Six quantum particles joined as a network of 9 bonds: bounds from springs

Six distinguishable particles of mass 1, except that number 6 has mass 4, move in the two-dimensional continuum at zero total momentum. They are bonded along 15, 16, 25, 26, 35, 36, 45, 46, 56, and H = Σpᵢ²/2mᵢ + Σ_bonds v(r), with ħ = 1. Bound the ground-state energy E for v = −1/r and v = r.

Bounds are rounded outwards (lower ones down, upper ones up), and the constants in their formulas in the safe direction. Percentages come from the printed numbers.

If the kinetic energy is at least Σap², with each p conjugate to its bond, then E is at least the sum of the lowest levels e(a) of ap² + v. The naive split divides each particle's 1/2m equally among its bonds. Any springs kr²/2 on the bonds give a split that wastes nothing: if their ground state has ⟨r²⟩ = D on a bond, then a = kD²/2 and p = Σₗ⟨rₗ·r⟩pₗ/⟨r²⟩ (optimized Hall–Post). In the tables D, a and e are rounded down in turn, and sums count each bond of a row. For k = 1 the normal modes' z = ω² solve (z − 2)³(4z − 9)(z − 6) = 0, and are 2, 2, 2, 2.25, 6, so Σω = ΣD ≈ 8.192.
bonds | naive a | D | a
15, 25, 35, 45 | 1/4 + 1/10 = 7/20 | 1.04064 | 0.54146
16, 26, 36, 46 | 1/4 + 1/40 = 11/40 | 0.85074 | 0.36187
56 | 1/10 + 1/40 = 1/8 | 0.62659 | 0.19630

For v = −1/r, scaling gives e(a) = −1/a. The best springs obey k ∝ 1/D^(3/2), solved by iteration (0.05 s) and rounded.
bond | naive e | e at k = 1 | tuned k | D | a | e
15 (×4) | −2.858 | −1.847 | 0.38 | 1.5326 | 0.4462 | −2.242
16 (×4) | −3.637 | −2.764 | 0.54 | 1.2069 | 0.3932 | −2.544
56 | −8.000 | −5.095 | 1 | 0.8023 | 0.3218 | −3.108
Summing over bonds gives E ≥ −33.980 (naive), −23.539 (k = 1) and −22.252 (tuned k). Parabolas α + 3.75 kr²/2 that touch v lie above it, so envelope theory gives Σα + Σω ≤ −16.673 + 5.739 × √3.75, and E ≤ −5.559. A Gaussian with variances sD has ⟨H⟩ ≤ 1.4348/s − 10.011/√s, so E ≤ −17.462 at s = 0.0821. Write it as exp(−ρ²/4s). Any function of this hyperradius ρ sees at most −0.57392∇² − 29.211/ρ in 10 dimensions, the operator that reproduces those terms, so E ≤ −18.355. A sum of 50 Gaussians reaches −20.267 (10 s).
Thus −22.252 ≤ E ≤ −20.267. Relative to the best upper bound, the three splits fall short by 68%, 16% and 9.8%, and the envelope misses by 73%. Tuning the springs closes 39% of the gap left at k = 1.

For v = r, scaling gives e(a) ≥ 1.73721 a^(1/3). The best springs obey k ∝ 1/√D, solved by iteration (0.05 s) and rounded.
bond | naive e | e at k = 1 | tuned k | D | a | e
15 (×4) | 1.224 | 1.41592 | 0.76 | 1.16357 | 0.51448 | 1.39200
16 (×4) | 1.129 | 1.23795 | 0.85 | 0.93634 | 0.37261 | 1.25007
56 | 0.868 | 1.00962 | 1 | 0.67652 | 0.22883 | 1.06256
Summing over bonds gives E ≥ 10.280 (naive), 11.62510 (k = 1) and 11.63084 (tuned k). Parabolas α + 1.3 kr²/2 that touch v lie above it, so envelope theory gives Σα + Σω ≤ 4.219 + 7.398 × √1.3, and E ≤ 12.655. A Gaussian with variances sD has ⟨H⟩ ≤ 1.8494/s + 11.290 √s, so E ≤ 11.675 at s = 0.475. Functions of its hyperradius see at most −0.73976∇² + 3.6605 ρ in 10 dimensions, so E ≤ 11.663. A sum of 50 Gaussians reaches 11.646 (15 s).
Thus 11.63084 ≤ E ≤ 11.646. Relative to the best upper bound, the three splits fall short by 12%, 0.18% and 0.13%, and the envelope misses by 8.7%. Tuning the springs closes 27% of the gap left at k = 1.